Two qubits with Heisenberg exchange, and one mode with transverse coupling

With Pauli matrices X, Y, Z and an untruncated oscillator a, in units of a's quantum,
H = 0.5(Z₁ + Z₂) − 0.5(X₁X₂ + Y₁Y₂ + Z₁Z₂) + a†a + 0.6(X₁ + X₂)(a + a†).
Bound the ground energy E from below, by sums of squares and by constraints on the ground state's moments.

Bounds are rounded outwards (lower ones down, upper ones up). Gaps and percentages come from the printed numbers, unless stated otherwise.

H is real and commutes with Z₁Z₂(−1)^(a†a) and the relabelling (2 → 1, 1 → 2). A Ritz state with up to 12 quanta gives E ≤ −2.1860181, which is S ≈ 0.686 below the uncoupled level at −1.500. Dropping the square A†A with A = 0.6(X₁ + X₂) + a leaves −0.72 + 0.5(Z₁ + Z₂) − 1.22X₁X₂ − 0.5(Y₁Y₂ + Z₁Z₂), so E ≥ −2.4523, a gap of 0.39 S.

Any other squares A†A may be dropped too, if what remains acts on the qubits alone. Letting A combine a, a† and qubit operators of the same symmetry gives −2.2392, closing 80% of that gap. Further terms in A, the best pair first, with the runners-up in brackets:
X₁X₂a and X₁X₂a†: −2.1907, 98% closed (in their place, the pair with Z₁Z₂a would reach about −2.2162 and that with Y₁Y₂a −2.2198).
Y₁Y₂a and Y₁Y₂a†: −2.1879, 99% closed (in their place, the pair with Z₁Z₂a would reach about −2.1879 and that with (Z₁a + Z₂a) −2.1907).
(Z₁a + Z₂a) and (Z₁a† + Z₂a†): −2.18653, 99.8% closed (in their place, the pair with (i(X₁Y₂a + Y₁X₂a)) would reach about −2.18653 and that with Z₁Z₂a −2.18785).

Pruned and rounded, such a certificate is H = R + Σ Qᵢⱼvᵢ†vⱼ, with Q positive semidefinite and given by its lower triangle:
v = (X₁ + X₂, i(Y₁ + Y₂), X₁Z₂ + Z₁X₂, i(Y₁Z₂ + Z₁Y₂), a, a†, X₁X₂a, X₁X₂a†),
Q = [0.372; −0.103, 0.085; 0.103, −0.043, 0.085; −0.021, 0.022, −0.022, 0.009; 0.291, −0.068, 0.044, −0.005, 0.328; 0.009, −0.068, −0.044, −0.005, 0, 0.172; 0.291, −0.044, 0.068, −0.005, 0.166, 0, 0.328; 0.009, 0.044, 0.068, −0.005, 0, −0.166, 0, 0.172].
Expanding reproduces H's terms with oscillators, here up to adjoints and relabelling:
X₁a: 0.291 + 0.009 + 0.291 + 0.009 = 0.6
a†a: 0.328 + 0.172 + 0.328 + 0.172 = 1
iY₁a: 0.068 − 0.068 + 0.068 − 0.068 = 0
X₁Z₂a: 0.044 − 0.044 + 0.044 − 0.044 = 0
iY₁Z₂a: 0.005 − 0.005 + 0.005 − 0.005 = 0
X₁X₂a†a: 2·0.166 − 2·0.166 = 0
What remains is R = −1.446 − 0.758X₁X₂ − 0.756(Y₁Y₂ + Z₁Z₂), whose lowest eigenvalue gives E ≥ −2.204. This short version closes 93% of the first gap.

Allowing every A that is linear in the oscillator is the same as minimizing ⟨H⟩ over moments of degree 2 with all ⟨A†A⟩ ≥ 0, and gives −2.18653. An eigenstate also has ⟨[H, O]⟩ = 0, which that optimum violates. For example, with shares from unrounded bounds:
[H, X₁a] = −0.6 − 0.6X₁X₂ − X₁a + iY₁a − i(Y₁Z₂a − Z₁Y₂a) has the mean 0.0032. Imposed alone, it closes 2.1% of what is left.
[H, X₁X₂a²] = −1.2(X₁a + X₂a) − 2X₁X₂a² + i(X₁Y₂a² + Y₁X₂a²) has the mean 0.0074. Imposed alone, it closes under 1% of what is left.
[H, iY₁Z₂a] = 0.6(Y₁Y₂ − Z₁Z₂) − X₁a + X₂a + X₁Z₂a − iY₁Z₂a + 1.2(Y₁Y₂a² + Y₁Y₂a†a − Z₁Z₂a² − Z₁Z₂a†a) has the mean 0.0032. Imposed alone, it closes under 1% of what is left.
A ground state has ⟨O†[H, O]⟩ ≥ 0 as well, since O cannot lower its energy. One case limits the fourth moment:
O = a²: ⟨1.2(X₁a†²a + X₂a†²a) + 2a†²a²⟩ ≤ 0.

In the table O runs over the products whose commutator fits the degree, and ⟨Oᵢ†[H, Oⱼ]⟩ is a positive matrix.
constraints | moments | lower bound | gap/S | time
degree 2: squares | 19 | −2.18653 | 7.5e-4 | 10 ms
and [H, O] | 19 | −2.18636 | 5.0e-4 | 10 ms
and O†[H, O] | 19 | −2.18632 | 4.4e-4 | 30 ms
degree 4: squares alone | 44 | −2.18653 | 7.5e-4 | 20 ms
and O†[H, O] for O = a² | 44 | −2.186093 | 1.1e-4 | 20 ms
and [H, O] | 44 | −2.186043 | 3.6e-5 | 20 ms
and O†[H, O] | 44 | −2.1860219* | 5.5e-6 | 90 ms
*Proved, but the solver was too inaccurate to tell whether these constraints give more.
Squares of degree 4 alone gain nothing, as their quartic terms cannot cancel. The solver's residuals are bounded with the ground state's ‖aᵏψ‖ ≤ 1.2ᵏ, which follows from taking those powers for O. Maximizing ⟨H⟩ under the last row's constraints gives E ≤ −2.1860147 with no trial state.

With ⟨H⟩ held below the Ritz bound, the sixth row encloses these moments of the equal mixture of ground states:
moment | first row's optimum (uncertified) | proved
⟨Z₁⟩ | −0.491 | [−0.492, −0.489]
⟨X₁X₂⟩ | 0.740 | [0.742, 0.745]
⟨Y₁Y₂⟩ | −0.047 | [−0.0524, −0.0514]
⟨Z₁Z₂⟩ | 0.306 | [0.307, 0.310]
⟨X₁a⟩ | −0.911 | [−0.913, −0.910]
⟨a²⟩ | 1.093 | [1.092, 1.096]
⟨a†a⟩ | 0.990 | [0.990, 0.995]